Two coupled potential curves

(a) A particle on the line with two internal states has H = −d²/dx² + [[V₁, C], [C, V₂]] (ħ²/2m = 1), with V₁ = 4x², V₂ = x² − 6x and C = x/2. Enclose its lowest energy E₀.
(b) As in (a), with V₂ = x² − 6x + 4.

Bounds are rounded outwards (lower ones down, upper ones up). Gaps and percentages come from the rounded numbers as printed.

(a) Each channel obeys −d²/dx² ≥ W′ − W² with a W of its own. So with Uᵢ = Vᵢ + Wᵢ′ − Wᵢ², H ≥ E if U₁ > E and (U₁ − E)(U₂ − E) ≥ C² everywhere.

Take W₁ = W₂ = 7x/8 − 21/8, and E = −41/5. Then
  U₁ − E = 207x²/64 + 147x/32 + 699/320 = (207/64)(x + 49/69)² + 509/920
  U₂ − E = 15x²/64 − 45x/32 + 699/320
  (U₁ − E)(U₂ − E) − C² = 3105x⁴/4096 − 3555x³/1024 + 8879x²/10240 + 35649x/5120 + 488601/102400 = (3105/4096)(x² − 158x/69 − 11/5)² + (81/784)(x − 49/15)² + 701x²/5635
so E₀ ≥ −41/5 = −8.2.

Take W₁ = −1 and W₂ = x − 3, and E = −202/25. Then
  U₁ − E = 4x² + 177/25
  U₂ − E = 2/25
  (U₁ − E)(U₂ − E) − C² = 7x²/100 + 354/625
so E₀ ≥ −202/25 = −8.08.

Upper bound. Put exp(−a(x − bᵢ)²/2) in channel i, with overlap exp(−a(b₁ − b₂)²/4). For a = 1, b₁ = 3 and b₂ = 3, the channels' energies are 1/2 + 2 + 36 = 77/2 and 1/2 + 1/2 − 9 = −8, and their coupling is 3/2. So E₀ ≤ 61/4 − √((93/4)² + 9/4) = 61/4 − 3√965/4 < −8.0483.

So −8.0800 ≤ E₀ ≤ −8.0483, a gap of 3.2% of the height above the lower adiabatic curve's minimum (1.00). Numerically (uncertified) E₀ ≈ −8.04920. On the same scale the lower bounds −8.2000 and −8.0800 miss it by 15% and 3.1%, and the upper by 0.090%.

(b) Take W₁ = W₂ = 2x/3 − 2, and E = −9/2. Then
  U₁ − E = 32x²/9 + 8x/3 + 7/6 = (32/9)(x + 3/8)² + 2/3
  U₂ − E = 5x²/9 − 10x/3 + 31/6
  (U₁ − E)(U₂ − E) − C² = 160x⁴/81 − 280x³/27 + 1067x²/108 + 89x/9 + 217/36 = (160/81)(x² − 21x/8 − 1)² + (71/324)(x − 78/71)² + 87139/23004
so E₀ ≥ −9/2 = −4.5.

Take W₁ = −1 and W₂ = x − 3, and E = −102/25. Then
  U₁ − E = 4x² + 77/25
  U₂ − E = 2/25
  (U₁ − E)(U₂ − E) − C² = 7x²/100 + 154/625
so E₀ ≥ −102/25 = −4.08.

For a = 1, b₁ = 8/3 and b₂ = 3, the channels' energies are 1/2 + 2 + 256/9 = 557/18 and 1/2 + 1/2 − 5 = −4, and their coupling is 17e^(−1/36)/12. So E₀ ≤ 485/36 − √((629/36)² + 289e^(−1/18)/144) < −4.05424.

So −4.08000 ≤ E₀ ≤ −4.05424, a gap of 2.6% of the height above the lower adiabatic curve's minimum (1.00). Numerically (uncertified) E₀ ≈ −4.054469. On the same scale the lower bounds −4.50000 and −4.08000 miss it by 45% and 2.6%, and the upper by 0.023%.